Handy–Bessis bounds for the potential −3/r + 5r + r² (three dimensions, ℓ = 2)

A particle in three dimensions has H = p² + V(r), with V = −3/r + 5r + r² and ħ = 2m = 1. Its angular momentum is ℓ = 2. Bound the lowest level of this sector, E₀.

Bounds, including derived ones, are rounded outwards (lower ones down, upper ones up). Widths and widening factors come from the printed numbers.

The reduced radial function u obeys −u″ + Uu = Eu, with U = 6r⁻² − 3r⁻¹ + 5r + r², and vanishes at the origin like r³. The lowest state has no node, so μₜ = ∫rᵗ Gu dr, with G = r³, are the moments of a positive measure. For a test function Gh, (H − E)Gh = GR with
  R = −h″ − 6r⁻¹h′ + (r² + 5r − 3r⁻¹ − E)h.
At E = E₀, ∫GRu dr = 0. Taking h = rᵗ gives
  μₜ₊₂ + 5μₜ₊₁ − Eμₜ − 3μₜ₋₁ − t(t + 5)μₜ₋₂ = 0
With μ₀ = 1, in terms of E, μ₁ and μ₋₁,
  μ₂ = E − 5μ₁ + 3μ₋₁
  μ₃ = 3 − 5E + 25μ₁ + Eμ₁ − 9μ₋₁
  μ₄ = −1 + 25E + E² − 122μ₁ − 10Eμ₁ + 45μ₋₁ + 3Eμ₋₁
  μ₅ = 5 − 119E − 10E² + 619μ₁ + 75Eμ₁ + E²μ₁ − 216μ₋₁ − 24Eμ₋₁

Their Hankel matrix must be positive, also when weighted by r⁻¹. For instance,
  μ₂ − μ₁² = E − 5μ₁ + 3μ₋₁ − μ₁² ≥ 0
  μ₁μ₃ − μ₂² = −E² + 3μ₁ + 5Eμ₁ − 6Eμ₋₁ + Eμ₁² + 21μ₁μ₋₁ − 9μ₋₁² ≥ 0
Where that fails, some h has R > 0, which the integral above forbids at E₀. At E = 11.9,
  h = r⁴ − 11r³ + 46r² − 86.6r + 62.2
  h′ = 4r³ − 33r² + 92r − 86.6
  h″ = 12r² − 66r + 92
  R = r⁶ − 6r⁵ − 20.9r⁴ + 271.3r³ − 921.2r² + 1467.54r − 1124.38 + 333r⁻¹
R is positive for r > 0, with minimum 0.29 at r ≈ 2.12. As h > 0 too, the local energy E + R/h exceeds E, and E₀ > 11.9 (Barta).
At E = 13.3,
  h = r⁶ − 14r⁵ + 76r⁴ − 192r³ + 189r² + 56r − 166.6
  h′ = 6r⁵ − 70r⁴ + 304r³ − 576r² + 378r + 56
  h″ = 30r⁴ − 280r³ + 912r² − 1152r + 378
  R = r⁸ − 9r⁷ − 7.3r⁶ + 371.2r⁵ − 1805.8r⁴ + 4026.6r³ − 4560.3r² + 2463.2r − 598.22 + 163.8r⁻¹
R is positive for r > 0, with minimum 0.38 at r ≈ 1.54. Here h changes sign at r ≈ 2.38. Kept only where h < 0, so that hR < 0, the test function is a trial state of energy below E, so E₀ < 13.3.
The table has the best bounds found as more moments are used, each with an exactly checked h. Diagonalization guides the search for E. The interval's width is relative to the first excitation energy in this sector, E₁ − E₀ ≈ 6.24.

moments up to | matrix size | E₀ | width | seconds
r² | 2 | none | — | 0.009
r⁴ | 3 | ≥ 8.7 | — | 0.02
r⁶ | 4 | [12.06, 19.0] | 1.1 | 0.03
r⁸ | 5 | [12.16, 13.1] | 0.15 | 0.03
r¹⁰ | 6 | [12.41, 12.535] | 0.020 | 0.03
r¹² | 7 | [12.497, 12.535] | 0.0061 | 0.04
r¹⁴ | 8 | [12.5090, 12.5135] | 7.2×10⁻⁴ | 0.06
r¹⁶ | 9 | [12.5095, 12.51058] | 1.7×10⁻⁴ | 0.06
r²⁰ | 11 | [12.5103740, 12.510395] | 3.4×10⁻⁶ | 0.08
r²⁴ | 13 | [12.51037655, 12.51037688] | 5.3×10⁻⁸ | 0.1

With moments up to r¹⁰: leaving out the matrix weighted by r⁻¹ widens the interval to [8.3, 20.5], by a factor of 98. Any positive factor may multiply both the measure and the test function, which changes the recursion. With moments up to r¹⁰, and factors scaled to the diagonalized state's size:

factor | E₀ | width
exp(−r) | [12.505, 12.541] | 0.0058
exp(−3r) | [12.5093, 12.517] | 0.0012
exp(−7r) | [12.504, 12.61] | 0.017
exp(−0.4r²) | [12.5092, 12.5116] | 3.8×10⁻⁴
exp(−r²) | ≤ 12.51062 | —
exp(−2r²) | ≤ 12.67 | —

With the factor exp(−0.4r²),
  R = −h″ + (1.6r − 6r⁻¹)h′ + (0.36r² + 5r + 5.6 − 3r⁻¹ − E)h
  0.36μₜ₊₂ + 5μₜ₊₁ + [0.8(2t + 7) − E]μₜ − 3μₜ₋₁ − t(t + 5)μₜ₋₂ = 0
At E = 12.35,
  h = r⁴ − 20r³ + 150r² − 450r + 481.6
  h′ = 4r³ − 60r² + 300r − 450
  h″ = 12r² − 120r + 300
  R = 0.36r⁶ − 2.2r⁵ − 46.35r⁴ + 624r³ − 2585.124r² + 4755.5r − 4000.8 + 1255.2r⁻¹
R is positive for r > 0, with minimum 0.34 at r ≈ 2.00. Also h > 0, so E₀ > 12.35.
At E = 12.514,
  h = r⁶ − 13r⁵ + 68.6r⁴ − 174.2r³ + 161.6r² + 146.23r − 318.71
  h′ = 6r⁵ − 65r⁴ + 274.4r³ − 522.6r² + 323.2r + 146.23
  h″ = 30r⁴ − 260r³ + 823.2r² − 1045.2r + 323.2
  R = 0.36r⁸ + 0.32r⁷ − 37.618r⁶ + 263.17r⁵ − 875.0844r⁴ + 1673.1016r³ − 1930.768r² + 1325.38378r − 497.52906 + 78.75r⁻¹
R is positive for r > 0, with minimum 0.010 at r ≈ 1.96. Here h changes sign at r ≈ 3.16, so E₀ < 12.514.

moments up to | E₀ with this factor | width | seconds
r² | none | — | 0.008
r⁴ | [12.05, 15.1] | 0.49 | 0.02
r⁶ | [12.39, 12.78] | 0.063 | 0.02
r⁸ | [12.486, 12.5128] | 0.0043 | 0.03
r¹⁰ | [12.5092, 12.5116] | 3.8×10⁻⁴ | 0.03
r¹² | [12.510370, 12.51049] | 1.9×10⁻⁵ | 0.04
r¹⁴ | [12.510371, 12.5103801] | 1.5×10⁻⁶ | 0.04
r¹⁶ | [12.51037647, 12.51037680] | 5.3×10⁻⁸ | 0.06

Together, these bounds put E₀ in [12.51037655, 12.51037680]. E₀ is concave in the coefficient of r² in V, with slope ⟨r²⟩. The same method gives E₀ ≥ 12.3176607 at 0.9 and E₀ ≥ 12.6991859 at 1.1. The chords to E₀ ≤ 12.51037680 at 1 put ⟨r²⟩ in [1.888, 1.928], and diagonalization gives 1.907.

Perturbation theory about the Coulomb potential −18/r, whose lowest state is r³ exp(−3r), multiplies that state by 1 + h₁ + h₂ + …, with
  h₁ = (90r − 19r² − 2r³)/36
  h₂ = (162290r² − 74105r³ + 990r⁴ + 1764r⁵ + 90r⁶)/58320
Its partial sums, of the terms as rounded, compare with the best bounds on E₀ as follows.

order | energy term | sum | (sum − nearer bound)/(E₁ − E₀)
0 and 1 | 241/18 ≈ 13.389 | 13.389 | 0.14
2 | −4253/2916 ≈ −1.459 | 11.930 | −0.093
3 | ≈ 0.915 | 12.845 | 0.054
4 | ≈ −0.491 | 12.354 | −0.025
5 | ≈ 0.276 | 12.630 | 0.019
6 | ≈ −0.574 | 12.056 | −0.073

Let E* be the lowest level for ℓ = 3. With test functions r⁴ exp(−0.4r²) h,
  R = −h″ + (1.6r − 8r⁻¹)h′ + (0.36r² + 5r + 7.2 − 3r⁻¹ − E)h
  0.36μₜ₊₂ + 5μₜ₊₁ + [0.8(2t + 9) − E]μₜ − 3μₜ₋₁ − t(t + 7)μₜ₋₂ = 0
  μ₂ = (−180 + 25E − 125μ₁ + 75μ₋₁)/9
  μ₃ = (23175 − 3125E + 13645μ₁ + 225Eμ₁ − 7575μ₋₁)/81
  μ₄ = (−2439225 + 291625E + 5625E² − 1407050μ₁ − 56250Eμ₁ + 771375μ₋₁ + 16875Eμ₋₁)/729
At E = 16.04,
  h = r⁴ − 17r³ + 110r² − 313r + 334
  h′ = 4r³ − 51r² + 220r − 313
  h″ = 12r² − 102r + 220
  R = 0.36r⁶ − 1.12r⁵ − 47.84r⁴ + 503r³ − 2058.16r² + 4116.12r − 3993.56 + 1502r⁻¹
R is positive for r > 0, with minimum 0.51 at r ≈ 1.31. Also h > 0, so E* > 16.04.
At E = 16.6,
  h = r⁴ − 7r³ + 13r² + 8r − 32.4
  h′ = 4r³ − 21r² + 26r + 8
  h″ = 12r² − 42r + 26
  R = 0.36r⁶ + 2.48r⁵ − 33.32r⁴ + 97.08r³ − 75.264r² − 53.4r + 46.56 + 33.2r⁻¹
R is positive for r > 0, with minimum 0.36 at r ≈ 1.69. Here h changes sign at r ≈ 2.87, so E* < 16.6.
Moments up to r¹⁶ put E* in [16.16791221, 16.16791250], and E* − E₀ in [3.65753541, 3.65753595].